Chiral XY chain with a biquadratic coupling in the potential (1 − cos x) + 0.1(1 − cos 3x)

An infinite classical chain has planar spins at angles xᵢ, and H = Σ [W(xᵢ₊₁ − xᵢ) + V(xᵢ)], with W(d) = 1 − cos(d − a) + 0.5(1 − cos 2d) and V(x) = (1 − cos x) + 0.1(1 − cos 3x). Bound the least energy per site, E₀, over all configurations and mean twists, for a = 50°, 55°, 95°, 125°, 145° and 155°.

Bounds are rounded outwards (lower ones down, upper ones up). Gaps come from the printed bounds.

Give the link from x to y the energy W(y − x) + (V(x) + V(y))/2 + u(y) − u(x). For any bounded u the last two terms telescope, so the cheapest link bounds E₀ from below. The symmetry (x, y) → (−y, −x) allows an odd u, so take u = Σ bₘ sin mx, with m = 1 to n. A linear program chooses the bₘ, and interval arithmetic on a refined grid, with a bound on the curvature between its points, proves each minimum. By periodicity only |y − x − a| ≤ π matters.

For a = 50°, the trial state, from a search of periodic ones, has every x = 0°. It gives E₀ ≤ 0.35722, while states with mean steps of 51.4° and 60° lie 171% and 200% higher (such comparisons use unrounded energies, and omit rivals with periods over 7 sites, which can lie closer or slightly lower). With u = 0 a cheapest link runs from about −7° to 7°, and changes sin x by 0.24, which a chain cannot do on average. Percentages are relative to the upper bound.

n | bₘ | lower bound | gap
0 | – | 0.2636 | 26%
1 | 0.78 | 0.35718 | 0.011%

For a = 55°, the trial state has every x = 0°. It gives E₀ ≤ 0.42643, while states with mean steps of 51.4° and 60° lie 132% and 154% higher. With u = 0 a cheapest link runs from about −8° to 8°, and changes sin x by 0.28.

n | bₘ | lower bound | gap
0 | – | 0.317 | 26%
1 | 0.8 | 0.42636 | 0.016%

For a = 95°, the trial state has every x = 0°. It gives E₀ ≤ 1.08716, while states with mean steps of 51.4° and 60° lie 14% and 17% higher. With u = 0 a cheapest link runs from about −12° to 12°, and changes sin x by 0.42.

n | bₘ | lower bound | gap
0 | – | 0.880 | 19%
1 | 0.45 | 1.0248 | 5.7%
2 | 0.46, 0.26 | 1.08710 | 0.0055%

For a = 125°, the trial state takes x = 0°, 153.3°, 324.4°, 474°, 644.1°, 795.9°, 966°, 1115.6°, 1286.7° and repeats 1440° further on, a mean step of 160°. It gives E₀ ≤ 1.36656, while states with mean steps of 120° and 180° lie 3.9% and 8.7% higher. With u = 0 a cheapest link runs from about −117° to 33°, and changes sin x by 1.4. A step is skipped if the linear program's unrounded optimum gains under 0.1% on the step before.

n | bₘ | lower bound | gap
0 | – | 1.209 | 12%
1 | 0.083 | 1.3180 | 3.6%
2 | – | gains under 0.1% | –
3 | 0.084, −0.002, 0.024 | 1.3491 | 1.3%
5 | not listed | 1.36232 | 0.31%
8 | not listed | 1.36603 | 0.039%

For a = 145°, the trial state has 15 relaxed values of x (not listed) and repeats 2520° further on, a mean step of 168°. It gives E₀ ≤ 1.19686, while states with mean steps of 180° and 154.3° lie 3.9% and 5.8% higher. With u = 0 a cheapest link runs from about −122° to 37°, and changes sin x by 1.4.

n | bₘ | lower bound | gap
0 | – | 1.091 | 8.8%
1 | 0.054 | 1.1635 | 2.8%
2 | – | gains under 0.1% | –
3 | 0.052, 0.002, 0.015 | 1.1824 | 1.2%
5 | not listed | 1.19403 | 0.24%
8 | not listed | 1.19646 | 0.033%

For a = 155°, the trial state has 21 relaxed values of x (not listed) and repeats 3600° further on, a mean step of 171.4°. It gives E₀ ≤ 1.13815, while states with mean steps of 180° and 154.3° lie 1.7% and 10% higher. With u = 0 a cheapest link runs from about −124° to 38°, and changes sin x by 1.4.

n | bₘ | lower bound | gap
0 | – | 1.0598 | 6.9%
1 | 0.04 | 1.1127 | 2.2%
2 | – | gains under 0.1% | –
3 | 0.037, 0.003, 0.011 | 1.1254 | 1.1%
5 | not listed | 1.13557 | 0.23%
8 | not listed | 1.13783 | 0.028%

The lower bounds took 6 s.